Half molecule, half atom: a lower bound for masses 1, 1/2 and 5 and charges −1, −1 and 2

In the 3D continuum (ħ = 1), three particles with masses 1, 1/2 and 5 and charges −1, −1 and 2 have
H = p₁²/2 + p₂² + p₃²/10 + 1/r₁₂ − 2/r₁₃ − 2/r₂₃.
E is the bottom of the spectrum at zero total momentum.

Final and intermediate bounds are rounded outwards (lower ones down, upper ones up), with their coefficients and those of P rounded in the safe direction. Gaps come from the printed bounds.

1. The split. H is the sum of a molecule with 1 and 2 fixed and an atom with 3 fixed, so E is at least the sum of their lowest energies:
H′ = p₃²/10 + 0.28(1.05/r₁₂ − 1/r₁₃ − 1/r₂₃),
H″ = p₁²/2 + p₂² + 0.706/r₁₂ − 1.72/r₁₃ − 1.72/r₂₃.
By scaling, H′ is at least 5·0.28² times the least value of ε + 1.05/R, where ε is the lowest level of h = −∇²/2 − 1/r₁ − 1/r₂ with centres R apart.

2. The molecule at a few distances. Put ξ = (r₁ + r₂)/R, η = (r₂ − r₁)/R, x = η² and ψ = (ξ + c)^σ·e^(−pξ)P(x), with σ = 2R/(2p) − 1. Then hψ/ψ + 2p²/R² = (GP/P − f)/(2r₁r₂), where y = 1/(ξ + c),
f = σ[2pc + σ + 1 − 2(p(c² − 1) + cσ)y + (σ − 1)(c² − 1)y²] and GP = (1 − x)(p²P − 2P′ − 4xP″) + 4xP′.
By Barta's inequality, P > 0 and GP ≥ P·max f prove that h is at least −2p²/R². P comes from the power series, and a polynomial is nonnegative on [0, 1] if its coefficients' running sums are.
R = 1.6, p = 1.25: σ = 3.2/2.5 − 1 = 0.28, and c = 0.9 gives f ≤ 0.989 − 0.008y + 0.039y² ≤ 0.996 for 0 < y ≤ 1/1.9. P = 1 + 0.283x + 0.024x² has GP − 0.996P = 0.0005 + 0.0078195x + 0.0514085x² − 0.0375x³ ≥ 0. So R²ε ≥ −3.125.
R = 3.7, p = 2.38: σ = 7.4/4.76 − 1 ≈ 0.55462, and c = 0.895 gives f ≤ 3.226 − 0.025y + 0.050y² ≤ 3.227 for 0 < y ≤ 1/1.895. P = 1 + 1.218x + 0.384x² + 0.057x³ has GP − 3.227P = 0.0014 + 0.0043532x + 0.0067224x² + 0.3578022x³ − 0.3228708x⁴ ≥ 0. So R²ε ≥ −11.3288.
R = 8.6, p = 4.79: σ = 17.2/9.58 − 1 ≈ 0.79541, and c = 0.9 gives f ≤ 8.287 + 0.309y + 0.031y² ≤ 8.459 for 0 < y ≤ 1/1.9. P = 1 + 7.242x + 10.45x² + 6.473x³ + 2.248x⁴ + 0.51x⁵ has GP − 8.459P = 0.0011 + 0.0089942x + 0.0181228x² − 0.0257927x³ + 0.0013455x⁴ + 11.9090642x⁵ − 11.701491x⁶ ≥ 0. So R²ε ≥ −45.8882.

3. Between them. R²ε is concave, since in units of R the operator R²h is linear in R. So it lies above its chords, and for U = ε + 1.05/R:
R ≤ 0.75: the united atom gives R²ε ≥ −2R², and U ≥ −0.6.
0.75 to 1.6: R²ε ≥ 0.639 − 2.353R, so U ≥ 0.639/R² − 1.303/R ≥ −0.665, with the minimum at R ≈ 0.981.
1.6 to 3.7: R²ε ≥ 3.126 − 3.907R, so U ≥ 3.126/R² − 2.857/R ≥ −0.653, with the minimum at R ≈ 2.19.
3.7 to 8.6: R²ε ≥ 14.767 − 7.053R, so U ≥ 14.767/R² − 6.003/R ≥ −0.611, with the minimum at R ≈ 4.92.
R ≥ 8.6: ε rises with R (Lieb and Simon), so U ≥ −45.8882/8.6² ≥ −0.621.
So H′ ≥ −5·0.28²·0.665 ≥ −0.261.

4. The atom. Without 0.706/r₁₂ the ground state is exp(−1.72r₁₃ − 0.86r₂₃), at −1.4792 − 0.7396 = −2.2188, and the next level is 0.5547 higher. The bare ground state has ⟨r₁₂⟩ = 3/3.44 + 3/1.72 − (3·1.72² + 7·1.72·0.86 + 3·0.86²)/(2·2.58³) ≤ 1.992, so by Cauchy–Schwarz 0.706/r₁₂ is at least 0.706/1.992 times its projector. That lifts this one state and leaves the next level where it is.
H″ ≥ −2.2188 + min(0.706/1.992, 0.5547) ≥ −1.865. Together, E ≥ −0.261 − 1.865 = −2.126.

5. Bazley's bound on the whole of H. With p₃² dropped, the bare state exp(−2r₁₃ − r₂₃) has ⟨r₁₂⟩ = 185/108, and the same projection gives E ≥ −3 + min(1/(185/108), 3/4) = −447/185 ≥ −2.417.

6. A trial state. Any state's mean energy bounds E from above. Put r₁₂ = x + y, r₁₃ = x + z, r₂₃ = y + z, with volume r₁₂r₁₃r₂₃ dx dy dz. For the weight exp(−αx − βy − γz), let Π = αβγ. In units of 1/Π³, the overlap (the integral of 1) is 2(α + β + γ)(αβ + αγ + βγ) − 4Π, and the integral of 1/r₁₂ is 2α²β² + (α + β + γ)Π. By parts, ψ = e^(−F) has ⟨p²⟩ = ⟨∇²F⟩/2. Take ψ = exp(−3r₁₃/2 − r₂₃/2).
ψ² has (α, β, γ) = (3, 1, 4), Π = 12 and overlap 2·8·19 − 4·12 = 256. 1/r₁₂ gives 2·3² + 96 = 114, 1/r₁₃ gives 2·12² + 96 = 384 and 1/r₂₃ gives 2·4² + 96 = 128.
Then p₁² gives (3/2)·384 = 576, p₂² gives (1/2)·128 = 64 and p₃² gives (3/2)·384 + (1/2)·128 = 640. The kinetic energy is (1/2)·576 + 64 + 0.1·640 = 416 and the net attraction is −114 + 2·384 + 2·128 = 910.
Multiplying the exponents by λ gives ⟨H⟩ ≤ 1.625λ² − 3.5546λ. At λ ≈ 1.094, E ≤ −3.5546²/(4·1.625) ≤ −1.943.

Result: −2.126 ≤ E ≤ −1.943. Relative to the trial state's total binding, 1.943, the gaps are 9.4% (molecule plus atom) and 24.4% (Bazley). A large basis gives −1.959 (uncertified), 0.167 above the lower bound and 0.016 below the upper.

Second case. Three particles with masses 1, 1/2 and 5 and charges −1, −1 and 4 have
H = p₁²/2 + p₂² + p₃²/10 + 1/r₁₂ − 4/r₁₃ − 4/r₂₃.

1. The split.
H′ = p₃²/10 + 0.64(1.05/r₁₂ − 1/r₁₃ − 1/r₂₃),
H″ = p₁²/2 + p₂² + 0.328/r₁₂ − 3.36/r₁₃ − 3.36/r₂₃.
By scaling, H′ is at least 5·0.64² times the least value of ε + 1.05/R, where ε is the lowest level of h = −∇²/2 − 1/r₁ − 1/r₂ with centres R apart.

2. The molecule at a few distances.
R = 1.6, p = 1.25: σ = 3.2/2.5 − 1 = 0.28, and c = 0.9 gives f ≤ 0.989 − 0.008y + 0.039y² ≤ 0.996 for 0 < y ≤ 1/1.9. P = 1 + 0.283x + 0.024x² has GP − 0.996P = 0.0005 + 0.0078195x + 0.0514085x² − 0.0375x³ ≥ 0. So R²ε ≥ −3.125.
R = 3.6, p = 2.35: σ = 7.2/4.7 − 1 ≈ 0.53191, and c = 0.9 gives f ≤ 3.065 − 0.034y + 0.048y² ≤ 3.065 for 0 < y ≤ 1/1.9. P = 1 + 1.22x + 0.4x² has GP − 3.065P = 0.0175 − 0.00435x + 2.24555x² − 2.209x³ ≥ 0. So R²ε ≥ −11.045.
R = 9.1, p = 5.05: σ = 18.2/10.1 − 1 ≈ 0.80198, and c = 0.92 gives f ≤ 8.898 + 0.061y + 0.025y² ≤ 8.937 for 0 < y ≤ 1/1.92. P = 1 + 8.28x + 13.4x² + 9.31x³ + 3.63x⁴ + 0.93x⁵ has GP − 8.937P = 0.0055 + 0.53984x − 0.483x² + 0.231305x³ + 0.36449x⁴ + 25.13184x⁵ − 23.717325x⁶ ≥ 0. So R²ε ≥ −51.005.

3. Between them.
R ≤ 0.75: the united atom gives R²ε ≥ −2R², and U ≥ −0.6.
0.75 to 1.6: R²ε ≥ 0.639 − 2.353R, so U ≥ 0.639/R² − 1.303/R ≥ −0.665, with the minimum at R ≈ 0.981.
1.6 to 3.6: R²ε ≥ 3.211 − 3.96R, so U ≥ 3.211/R² − 2.91/R ≥ −0.660, with the minimum at R ≈ 2.21.
3.6 to 9.1: R²ε ≥ 15.112 − 7.266R, so U ≥ 15.112/R² − 6.216/R ≥ −0.640, with the minimum at R ≈ 4.86.
R ≥ 9.1: ε rises with R (Lieb and Simon), so U ≥ −51.005/9.1² ≥ −0.616.
So H′ ≥ −5·0.64²·0.665 ≥ −1.37.

4. The atom. Without 0.328/r₁₂ the ground state is exp(−3.36r₁₃ − 1.68r₂₃), at −5.6448 − 2.8224 = −8.4672, and the next level is 2.1168 higher. The bare ground state has ⟨r₁₂⟩ = 3/6.72 + 3/3.36 − (3·3.36² + 7·3.36·1.68 + 3·1.68²)/(2·5.04³) ≤ 1.020, so by Cauchy–Schwarz 0.328/r₁₂ is at least 0.328/1.020 times its projector.
H″ ≥ −8.4672 + min(0.328/1.020, 2.1168) ≥ −8.15. Together, E ≥ −1.37 − 8.15 = −9.52.

5. Bazley's bound on the whole of H. With p₃² dropped, the bare state exp(−4r₁₃ − 2r₂₃) has ⟨r₁₂⟩ = 185/216, and the same projection gives E ≥ −12 + min(1/(185/216), 3) = −2004/185 ≥ −10.84.

6. A trial state. Take ψ = exp(−r₁₃ − r₂₃/2).
ψ² has (α, β, γ) = (2, 1, 3), Π = 6 and overlap 2·6·11 − 4·6 = 108. 1/r₁₂ gives 2·2² + 36 = 44, 1/r₁₃ gives 2·6² + 36 = 108 and 1/r₂₃ gives 2·3² + 36 = 54.
Then p₁² gives 108, p₂² gives (1/2)·54 = 27 and p₃² gives 108 + (1/2)·54 = 135. The kinetic energy is (1/2)·108 + 27 + 0.1·135 = 189/2 and the net attraction is −44 + 4·108 + 4·54 = 604.
Multiplying the exponents by λ gives ⟨H⟩ ≤ 0.875λ² − 5.592λ. At λ ≈ 3.195, E ≤ −5.592²/(4·0.875) ≤ −8.93.

Result: −9.52 ≤ E ≤ −8.93. Relative to the trial state's total binding, 8.93, the gaps are 6.6% (molecule plus atom) and 21.4% (Bazley). A large basis gives −8.96 (uncertified).